Uncertainty principles compared for a three-term power-law potential in two dimensions

A particle in two dimensions has H = −∇² + V with V = r⁴/4 + r² − 1/r (ħ²/2m = 1). E₀ is its lowest energy with angular momentum ℓ = 2. Find which inequalities for the kinetic energy T bound E₀, and how well.

Bounds are rounded outwards (lower ones down, upper ones up). Gaps and percentages come from the rounded numbers as printed.

Writing ψ = r²e^(2iθ)f(r) makes f a radial function in 6 dimensions, with ∇²f = f″ + 5f′/r and weight r⁵.

The radial field r^q has divergence (q + 5)r^(q − 1), so Cauchy–Schwarz gives 4T⟨r^(2q)⟩ ≥ (q + 5)²⟨r^(q − 1)⟩². The power means ⟨r^k⟩^(1/k) grow with k.

Hardy, q = −1. T ≥ 4⟨1/r²⟩, so H ≥ U = r⁴/4 + r² − 1/r + 4/r², and
  r²(U − 769/200) = r⁶/4 + r⁴ − 769r²/200 − r + 4 = (r − 6/5)²(r⁴/4 + 3r³/5 + 52r²/25 + 516r/125 + 3183/1250) + (2603/5000)(r − 4/5)² ≥ 0
gives E₀ ≥ 769/200 = 3.845.

Coulomb, q = 0. With s = 1/⟨1/r⟩, T ≥ 25/(4s²), while ⟨r⁴⟩ ≥ s⁴, ⟨r²⟩ ≥ s² and ⟨1/r⟩ = 1/s. So ⟨H⟩ ≥ F = s⁴/4 + s² − 1/s + 25/(4s²), and
  s²(F − 53/10) = s⁶/4 + s⁴ − 53s²/10 − s + 25/4 = s(s − 4/3)²(s³/4 + 2s²/3 + 7s/3 + 136/27) + (3227/810)(s − 5/4)² + 5s/972 + 65/2592 ≥ 0
gives E₀ ≥ 53/10 = 5.3.

Heisenberg, q = 1. With s = √⟨r²⟩, T ≥ 9/s². But ⟨1/r⟩ ≥ 1/s points the wrong way for −1/r, so the minimum of s⁴/4 + s² − 1/s + 9/s², about 6.792, is not shown to be a bound.

Sharing T. A share α holds off the attraction, as αT − ⟨1/r⟩ ≥ −1/(25α) by q = 0, and the rest uses q = 1, with s = √⟨r²⟩ and T ≥ 9/s². The best share is near 0.095. For α = 1/8 the rest is at least F = s⁴/4 + s² + 63/(8s²), and
  s²(F − 104/15) = s⁶/4 + s⁴ − 104s²/15 + 63/8 = (1/4)s²(s² − 2)² + 2(s² − 119/60)² + 7/900 ≥ 0
gives E₀ ≥ −8/25 + 104/15 = 496/75 > 6.613.

Upper bound. The mean energy of any trial state is at least E₀. The state f = e^(−a²r²/2) has ⟨rⁿ⁺²⟩/⟨rⁿ⟩ = (n + 6)/(2a²) and ⟨r⟩ = 15√π/(16a), and kinetic energy 3a². So ⟨H⟩ = 3a² + 3/a⁴ + 3/a² − 3√π·a/8, which has a minimum near a = 1.26, and a = 5/4 gives E₀ ≤ 75/16 + 768/625 + 48/25 − 15√π/32 < 7.006.

So 6.613 ≤ E₀ ≤ 7.006, a gap of 8.3% of the kinetic energy (4.72). Numerically (uncertified) E₀ ≈ 6.9955. On the same scale the lower bounds 3.845, 5.300 and 6.613 miss it by 67%, 36% and 8.1%, and the upper by 0.22%.